Seven quantum particles joined as a network of 14 bonds: bounds from springs

Seven distinguishable particles of mass 1 move in the two-dimensional continuum at zero total momentum. They are bonded along 17, 24, 25, 26, 34, 35, 36, 37, 45, 46, 47, 56, 57, 67, and H = Σpᵢ²/2mᵢ + Σ_bonds v(r), with ħ = 1. Bound the ground-state energy E for v = −1/√r and v = r⁴.

Bounds are rounded outwards (lower ones down, upper ones up), and the constants in their formulas in the safe direction. Percentages come from the printed numbers.

If the kinetic energy is at least Σap², with each p conjugate to its bond, then E is at least the sum of the lowest levels e(a) of ap² + v. The naive split divides each particle's 1/2m equally among its bonds. Any springs kr²/2 on the bonds give a split that wastes nothing: if their ground state has ⟨r²⟩ = D on a bond, then a = kD²/2 and p = Σₗ⟨rₗ·r⟩pₗ/⟨r²⟩ (optimized Hall–Post). In the tables D, a and e are rounded down in turn, and sums count each bond of a row. For k = 1 the normal modes' z = ω² solve (z − 6)²(z⁴ − 16z³ + 87z² − 180z + 105) = 0, and are 0.943, 3.17, 5.48, 6, 6, 6.40, so Σω = ΣD ≈ 12.52.
bonds | naive a | D | a
17 | 1/2 + 1/10 = 3/5 | 1.286987 | 0.828167
24, 25, 26 | 1/6 + 1/10 = 4/15 | 0.928738 | 0.431277
34, 35, 36 | 1/8 + 1/10 = 9/40 | 0.864150 | 0.373377
37 | 1/8 + 1/10 = 9/40 | 0.875228 | 0.383012
45, 46, 56 | 1/10 + 1/10 = 1/5 | 0.816496 | 0.333332
47, 57, 67 | 1/10 + 1/10 = 1/5 | 0.844169 | 0.356310

For v = −1/√r, scaling gives e(a) ≥ −0.645655/a^(1/3). The best springs obey k ∝ 1/D^(5/4), solved by iteration (0.06 s) and rounded.
bond | naive e | e at k = 1 | tuned k | D | a | e
17 | −0.766 | −0.6876 | 0.28 | 2.3176 | 0.7519 | −0.7101
24 (×3) | −1.004 | −0.8546 | 0.79 | 1.0185 | 0.4097 | −0.8694
34 (×3) | −1.062 | −0.8967 | 0.92 | 0.8992 | 0.3719 | −0.8979
37 | −1.062 | −0.8891 | 0.89 | 0.9269 | 0.3823 | −0.8897
45 (×3) | −1.105 | −0.9312 | 1 | 0.8414 | 0.3539 | −0.9128
47 (×3) | −1.105 | −0.9108 | 0.94 | 0.8853 | 0.3683 | −0.9008
Summing over bonds gives E ≥ −14.656 (naive), −12.3566 (k = 1) and −12.3425 (tuned k). Parabolas α + 0.279 kr²/2 that touch v lie above it, so envelope theory gives Σα + Σω ≤ −15.047 + 11.391 × √0.279, and E ≤ −9.030. A Gaussian with variances sD has ⟨H⟩ ≤ 2.8477/s − 14.551/s^(1/4), so E ≤ −11.841 at s = 0.721. Write it as exp(−ρ²/4s). Any function of this hyperradius ρ sees at most −0.94924∇² − 26.356/√ρ in 12 dimensions, the operator that reproduces those terms, so E ≤ −11.937.
Thus −12.3425 ≤ E ≤ −11.937. Relative to the best upper bound, the three splits fall short by 23%, 3.5% and 3.4%, and the envelope misses by 24%. Tuning the springs closes 3% of the gap left at k = 1.

For v = r⁴, scaling gives e(a) ≥ 2.34482 a^(2/3). The best springs obey k ∝ D, solved by iteration (0.07 s) and rounded.
bond | naive e | e at k = 1 | tuned k | D | a | e
17 | 1.668 | 2.06786 | 1 | 1.301037 | 0.846348 | 2.09801
24 (×3) | 0.971 | 1.33848 | 0.8 | 1.048598 | 0.439823 | 1.35610
34 (×3) | 0.867 | 1.21583 | 0.76 | 0.992725 | 0.374491 | 1.21825
37 | 0.867 | 1.23666 | 0.77 | 0.999129 | 0.384329 | 1.23949
45 (×3) | 0.801 | 1.12726 | 0.73 | 0.942809 | 0.324444 | 1.10714
47 (×3) | 0.801 | 1.17849 | 0.75 | 0.968699 | 0.351891 | 1.16873
Summing over bonds gives E ≥ 12.855 (naive), 17.88470 (k = 1) and 17.88816 (tuned k). Parabolas α + 3 kr²/2 that touch v lie below it, so envelope theory gives Σα + Σω ≥ −4.800 + 11.094 × √3, and E ≥ 14.415. A Gaussian with variances sD has ⟨H⟩ ≤ 2.7737/s + 115.43 s², so E ≤ 18.166 at s = 0.229. Functions of its hyperradius see at most −0.92457∇² + 0.68709 ρ⁴ in 12 dimensions, so E ≤ 18.081.
Thus 17.88816 ≤ E ≤ 18.081. Relative to the best upper bound, the three splits fall short by 29%, 1.1% and 1.1%, and the envelope misses by 20%. Tuning the springs closes 2% of the gap left at k = 1.